12 repelling beads joined by 12 springs

Classical beads a to l move in three dimensions. Each of the springs ab, bc, bl, cd, cf, ck, de, ef, eg, eh, hi, hj has the energy r²/2, and each of the 66 pairs of beads adds 1/r, r being their distance. Springs can cross. Enclose the lowest energy E₀.

Bounds are rounded outwards (lower ones down, upper ones up), the best c down, and energies in other dimensions up. Unless stated otherwise, gaps come from the printed bounds, and shares of the gap are rounded so that they add up.

For any w > 0, 1/r ≥ m(w) − wr²/2 with m = (3/2)w^(1/3), and equality at w = 1/r³. Giving each pair a weight w leaves Σ m(w) plus a quadratic form in the positions, with the matrix Ω = L − L(w), where L is the springs' graph Laplacian and L(w) that of the weights. So Ω ⪰ 0 proves E₀ ≥ Σ m(w).

Equal weights. The degrees are 1, 3, 4, 2, 4, 2, 1, 3, 1, 1, 1, 1, and det(λ − L) = λ(λ − 1)²(λ − 2)(λ⁴ − 9λ³ + 23λ² − 15λ + 2)(λ⁴ − 11λ³ + 37λ² − 41λ + 12). Its lowest nonzero root, 0.1792, must cover the eigenvalue 12w of L(w), so w = 0.01493 (rounded down) and E₀ ≥ 24.37.

Paths. There are 12, 18, 16, 8, 8, 4 pairs at graph distances D = 1, 2, 3, 4, 5, 6. Try w = c/D³. By Cauchy–Schwarz a pair's r² is at most D times the sum of r² along a shortest path, so it loads each spring there by c/D², shared equally among such paths. The loads, divided by c, are
bc eh: 1 + 5/4 + 7/9 + 4/16 + 6/25 + 4/36 = 3.6289
cd cf de ef: 1 + 3/4 + 4/9 + 4/16 + 4/25 + 2/36 = 2.66
ck eg: 1 + 3/4 + 3/9 + 2/16 + 2/25 = 2.2883
ab bl hi hj: 1 + 2/4 + 3/9 + 1/16 + 2/25 + 2/36 = 2.0314
Loads up to 1 keep Ω ⪰ 0, so c ≈ 0.2756. The unrounded c gives m ≈ 0.9761, 0.4881, 0.3254, 0.2440, 0.1952, 0.1627 and E₀ ≥ 29.86. Testing Ω directly allows c = 0.3825, for 33.31.

Free weights. E is convex in the Gram matrix of the beads, so its minimum in 11 dimensions is easy to find, and its unrounded distances give the best w, here rounded down.
pairs | D | r | w | m | r in 3D
ab bl hi hj | 1 | 1.258 | 0.501 | 1.1913 | 1.26
bc eh | 1 | 1.757 | 0.184 | 0.8532 | 1.76
cd cf de ef | 1 | 1.440 | 0.334 | 1.0407 | 1.44
ck eg | 1 | 1.288 | 0.468 | 1.1646 | 1.29
ac cl ei ej | 2 | 2.798 | 0.0456 | 0.5359 | 2.80
al ij | 2 | 1.761 | 0.183 | 0.8516 | 1.76
bd bf dh fh | 2 | 3.022 | 0.0362 | 0.4962 | 3.03
bk gh | 2 | 2.181 | 0.0964 | 0.6878 | 2.18
ce | 2 | 2.597 | 0.0571 | 0.5776 | 2.60
df | 2 | 1.246 | 0.517 | 1.2039 | 1.24
dg dk fg fk | 2 | 2.319 | 0.0801 | 0.6466 | 2.32
ad af di dj dl fi fj fl | 3 | 3.992 | 0.0157 | 0.3756 | 3.86–4.13
ak gi gj kl | 3 | 3.072 | 0.0344 | 0.4878 | 3.07
be ch | 3 | 4.221 | 0.0132 | 0.3545 | 4.22
cg ek | 3 | 3.410 | 0.0252 | 0.4398 | 3.42
ae ci cj el | 4 | 5.167 | 0.00724 | 0.2902 | 5.17
bg hk | 4 | 4.874 | 0.00863 | 0.3077 | 4.77
bh | 4 | 5.859 | 0.00497 | 0.2560 | 5.92
gk | 4 | 4.278 | 0.0127 | 0.3500 | 4.47
ag gl ik jk | 5 | 5.763 | 0.00522 | 0.2602 | 5.63
ah bi bj hl | 5 | 6.783 | 0.0032 | 0.2210 | 6.86
ai aj il jl | 6 | 7.691 | 0.00219 | 0.1948 | 7.70–7.90
Ω has the diagonal 0.185, 1.612, 2.479, 0.52, 2.479, 0.52, 0.15, 1.612, 0.185, 0.185, 0.15, 0.185, and exact elimination finds only the positive pivots 0.185, 0.263, 0.642, 0.161, 0.399, 0.005, 0.01, 0.03, 0.0009, 0.0004, 0.0004. So E₀ ≥ 36.169. Weights of 14 digits (0.02 s) give 36.1873, and with the best of 150 descents in 3D,
36.1873 ≤ E₀ ≤ 36.1929.

Relative to the upper bound, the gap is 33% with equal weights, 17% with paths, 8.0% with the best c and 0.015% with free weights. The relaxed optimum spans 6 dimensions (numerically), with Σx² = 83.2, 4.07, 2.35, 1.55, 1.55, 0.776 along its principal axes. The trial has Σx² = 84.6, 5.61, 3.86. Of the gap, from unrounded values, 0.2% is the quadratic form Ω, and the tangents lose 99.8%, led by the rows of ad (64.1%), gk (12.4%) and ag (9.6%). The best energies found in 1D (43.4790) and in 2D (36.2881) obey the same bound.